Contact wells on a network of wires

(a) A network has the vertices A, B, C, D, E, wires of lengths AB = 1, AC = 1, BD = 1, DE = 2 and AD = 1, and one infinite lead at B and two infinite leads at C. A continuous ψ on it has the energy ∫ψ′² − Σgᵢψ(i)², with g = (1, 1, 1, 2, 1/2) at the vertices. Enclose the lowest energy E₀.
(b) As in (a), with g = (1, 1, 1, 2, 1).
(c) As in (a), with g = (1, 1, 1, 2, 2).

Bounds are rounded outwards (lower ones down, upper ones up). Gaps and percentages come from the rounded numbers as printed.

(a) At fixed values v on the wells, the least ∫(ψ′² + κ²ψ²) is κv·Mv. A stretch of length L adds coth κL to M's diagonal at both ends and −1/sinh κL between them, and a half-line adds 1. So E₀ ≥ −κ² exactly when κM − diag g ≥ 0, and as no off-diagonal entry is positive it is enough that κ(Mv)ᵢ ≥ gᵢvᵢ for one positive v. Rational e^κ makes M rational.

κ = ln(7/2) gives (coth, 1/sinh) = (53/45, 28/45) for L = 1 and (2417/2385, 392/2385) for L = 2. With v = (1, 1, 1, 1, 1),
  (5/3) ln(7/2) ≥ 1, as (Mv)₁ = 53/15 − 28/45 − 28/45 − 28/45 = 5/3
  (19/9) ln(7/2) ≥ 1, as (Mv)₂ = −28/45 + 151/45 − 28/45 = 19/9
  (23/9) ln(7/2) ≥ 1, as (Mv)₃ = −28/45 + 143/45 = 23/9
  (935/477) ln(7/2) ≥ 2, as (Mv)₄ = −28/45 − 28/45 + 1607/477 − 392/2385 = 935/477
  (45/53) ln(7/2) ≥ 1/2, as (Mv)₅ = −392/2385 + 2417/2385 = 45/53
so E₀ ≥ −ln²(7/2) > −1.5695.

κ = ln(5/2) gives (coth, 1/sinh) = (29/21, 20/21) for L = 1 and (641/609, 200/609) for L = 2. With v = (2, 2, 1, 3, 3),
  (18/7) ln(5/2) ≥ 2, as (Mv)₁ = 58/7 − 40/21 − 20/21 − 20/7 = 18/7
  (58/21) ln(5/2) ≥ 2, as (Mv)₂ = −40/21 + 158/21 − 20/7 = 58/21
  (31/21) ln(5/2) ≥ 1, as (Mv)₃ = −40/21 + 71/21 = 31/21
  (4049/609) ln(5/2) ≥ 6, as (Mv)₄ = −40/21 − 40/21 + 2323/203 − 200/203 = 4049/609
  (63/29) ln(5/2) ≥ 3/2, as (Mv)₅ = −200/203 + 641/203 = 63/29
so E₀ ≥ −ln²(5/2) > −0.8396.

κ = ln(7/3) gives (coth, 1/sinh) = (29/20, 21/20) for L = 1 and (1241/1160, 441/1160) for L = 2. Then v = (2, 2, 1, 3, 2) has Mv = (12/5, 51/20, 27/20, 8061/1160, 1159/1160), and κv·Mv = (24/5 + 51/10 + 27/20 + 24183/1160 + 1159/580) ln(7/3) < 4 + 4 + 1 + 18 + 2 = Σgv². So E₀ ≤ −ln²(7/3) < −0.7179.

So −0.8396 ≤ E₀ ≤ −0.7179, a gap of 17% of |E₀|. Numerically (uncertified) E₀ ≈ −0.72505. On the same scale the lower bounds −1.5695 and −0.8396 miss it by 116% and 16%, and the upper by 0.99%.

(b) κ = ln(7/2) gives (coth, 1/sinh) = (53/45, 28/45) for L = 1 and (2417/2385, 392/2385) for L = 2. With v = (1, 1, 1, 1, 1),
  (5/3) ln(7/2) ≥ 1, as (Mv)₁ = 53/15 − 28/45 − 28/45 − 28/45 = 5/3
  (19/9) ln(7/2) ≥ 1, as (Mv)₂ = −28/45 + 151/45 − 28/45 = 19/9
  (23/9) ln(7/2) ≥ 1, as (Mv)₃ = −28/45 + 143/45 = 23/9
  (935/477) ln(7/2) ≥ 2, as (Mv)₄ = −28/45 − 28/45 + 1607/477 − 392/2385 = 935/477
  (45/53) ln(7/2) ≥ 1, as (Mv)₅ = −392/2385 + 2417/2385 = 45/53
so E₀ ≥ −ln²(7/2) > −1.570.

κ = ln 3 gives (coth, 1/sinh) = (5/4, 3/4) for L = 1 and (41/40, 9/40) for L = 2. With v = (2, 2, 1, 4, 14),
  (9/4) ln 3 ≥ 2, as (Mv)₁ = 15/2 − 3/2 − 3/4 − 3 = 9/4
  (5/2) ln 3 ≥ 2, as (Mv)₂ = −3/2 + 7 − 3 = 5/2
  (7/4) ln 3 ≥ 1, as (Mv)₃ = −3/2 + 13/4 = 7/4
  (159/20) ln 3 ≥ 8, as (Mv)₄ = −3/2 − 3/2 + 141/10 − 63/20 = 159/20
  (269/20) ln 3 ≥ 14, as (Mv)₅ = −9/10 + 287/20 = 269/20
so E₀ ≥ −ln²3 > −1.207.

κ = ln(11/4) gives (coth, 1/sinh) = (137/105, 88/105) for L = 1 and (14897/14385, 3872/14385) for L = 2. Then v = (1, 1, 0, 2, 6) has Mv = (7/5, 23/21, −88/105, 8218/2055, 81638/14385), and κv·Mv = (7/5 + 23/21 + 16436/2055 + 163276/4795) ln(11/4) < 1 + 1 + 8 + 36 = Σgv². So E₀ ≤ −ln²(11/4) < −1.023.

So −1.207 ≤ E₀ ≤ −1.023, a gap of 17% of |E₀|. Numerically (uncertified) E₀ ≈ −1.0770. On the same scale the lower bounds −1.570 and −1.207 miss it by 46% and 12%, and the upper by 5.0%.

(c) κ = ln 8 gives (coth, 1/sinh) = (65/63, 16/63) for L = 1 and (4097/4095, 128/4095) for L = 2. With v = (1, 1, 1, 1, 1),
  (7/3) ln 8 ≥ 1, as (Mv)₁ = 65/21 − 16/63 − 16/63 − 16/63 = 7/3
  (23/9) ln 8 ≥ 1, as (Mv)₂ = −16/63 + 193/63 − 16/63 = 23/9
  (25/9) ln 8 ≥ 1, as (Mv)₃ = −16/63 + 191/63 = 25/9
  (1477/585) ln 8 ≥ 2, as (Mv)₄ = −16/63 − 16/63 + 12547/4095 − 128/4095 = 1477/585
  (63/65) ln 8 ≥ 2, as (Mv)₅ = −128/4095 + 4097/4095 = 63/65
so E₀ ≥ −ln²8 > −4.33.

κ = ln 7 gives (coth, 1/sinh) = (25/24, 7/24) for L = 1 and (1201/1200, 49/1200) for L = 2. Then v = (0, 0, 0, 0, 1) has Mv = (0, 0, 0, −49/1200, 1201/1200), and κv·Mv = (1201/1200) ln 7 < 2 = Σgv². So E₀ ≤ −ln²7 < −3.78.

So −4.33 ≤ E₀ ≤ −3.78, a gap of 14% of |E₀|. Numerically (uncertified) E₀ ≈ −4.000. On the same scale the lower bound misses it by 8.3%, and the upper by 5.5%.